Ground state of a quantum tree with four Dirichlet ends

The wires are AB, FG, GH, GI, AO, GO of length 1; AC, CD, CE, CF, IJ, FO, IO of length 2. On each, the Hamiltonian is −d²/dx². At an end marked O, ψ = 0. At the vertices A to J, ψ is continuous and its outgoing slopes add up to zero. Bound the lowest level λ₁.

Bounds are rounded outwards (lower ones down, upper ones up), and the tabulated energies are rounded up. Gaps come from the printed bounds.

The total length is 20, and cutting AB, CD, CE, GH or IJ would isolate a part from O, so rearrangement onto an interval with one free end gives λ₁ ≥ π²/1600 ≥ 0.00616.

The torsion function w solves −w″ = 1. Its vertex values, named after the vertices, obey Σ(own − neighbour's)/ℓ = Σℓ/2, summed over a vertex's wires, of lengths ℓ:

5A − 2B − C = 4
−2A + 2B = 1
−A + 4C − D − E − F = 8
−C + D = 2
−C + E = 2
−C + 4F − 2G = 5
−F + 4G − H − I = 2
−2G + 2H = 1
−2G + 4I − J = 5
−I + J = 2

So (A, B, C, D, E, F, G, H, I, J) = (1026, 1115, 2188, 2544, 2544, 1214, 889, 978, 1008, 1364)/178.

wire | ℓ | w, with x from the first end | maximum | ∫w | ∫w²
AB | 1 | 513/89 + x − x²/2 | 6.264 at B | 6.10 | 37.2
AC | 2 | 513/89 + 759x/178 − x²/2 | 12.29 at C | 18.72 | 182.4
CD | 2 | 1094/89 + 2x − x²/2 | 14.292 at D | 27.25 | 372.0
CE | 2 | 1094/89 + 2x − x²/2 | 14.292 at E | 27.25 | 372.0
CF | 2 | 1094/89 − 309x/178 − x²/2 | 12.29 at C | 19.78 | 200.6
FG | 1 | 607/89 − 118x/89 − x²/2 | 6.820 at F | 5.99 | 36.2
GH | 1 | 889/178 + x − x²/2 | 5.494 at H | 5.33 | 28.4
GI | 1 | 889/178 + 104x/89 − x²/2 | 5.663 at I | 5.41 | 29.3
IJ | 2 | 504/89 + 2x − x²/2 | 7.663 at J | 13.99 | 98.6
AO | 1 | 513/89 − 937x/178 − x²/2 | 5.764 at A | 2.97 | 11.6
FO | 2 | 607/89 − 429x/178 − x²/2 | 6.820 at F | 7.49 | 35.8
GO | 1 | 889/178 − 400x/89 − x²/2 | 4.994 at G | 2.58 | 8.7
IO | 2 | 504/89 − 163x/89 − x²/2 | 5.663 at I | 6.33 | 25.4

For a positive function, the least value of −w″/w is a lower bound (Barta), so λ₁ ≥ 1/max w ≥ 0.06996. As a trial state, w gives λ₁ ≤ ∫w/∫w² ≈ 149.2/1438, at most 0.1038.

Grounding one more vertex (ψ = 0 there) gives a lowest level of at most λ₂. The new torsion function peaks at 402/37 for A, 12.60 for B, 72/11 for C, 8.206 for D, 8.206 for E, 51/5 for F, 213/17 for G, 13.59 for H, 552/41 for I and 13.94 for J. With C grounded it has A = 5/3, B = 13/6, D = 2, E = 2, F = 32/11, G = 73/22, H = 42/11, I = 50/11, J = 72/11 and peaks at J, so Barta gives λ₂ ≥ 0.152.

With more digits, the energy of w is 149.186/1438.35 ≈ 0.10372, and its variance is 20/1438.35 − 0.10372² ≈ 0.003147. Temple's bound is 0.10372 − 0.003147/(0.152 − 0.10372), so λ₁ ≥ 0.0385, no better than Barta's 0.06996. Each further step solves −v″ = w and replaces w by v. The table gives its energy and variance, and Temple's bound both with λ₂ ≥ 0.152 and with λ₂ ≥ 0.233, which an exact count of levels proves.

step | upper | variance | lower, with 0.152 | with 0.233 | smaller gap/upper | time so far
1 | 0.10373 | 0.003147 | 0.0385 | 0.0793 | 24% | <1 ms
2 | 0.095941 | 0.000188 | 0.09258 | 0.09456 | 1.4% | 2 ms
3 | 0.09491 | 2.8×10⁻⁵ | 0.09441 | 0.09470 | 0.22% | 4 ms
4 | 0.0947365 | 4.5×10⁻⁶ | 0.094657 | 0.094703 | 0.035% | 6 ms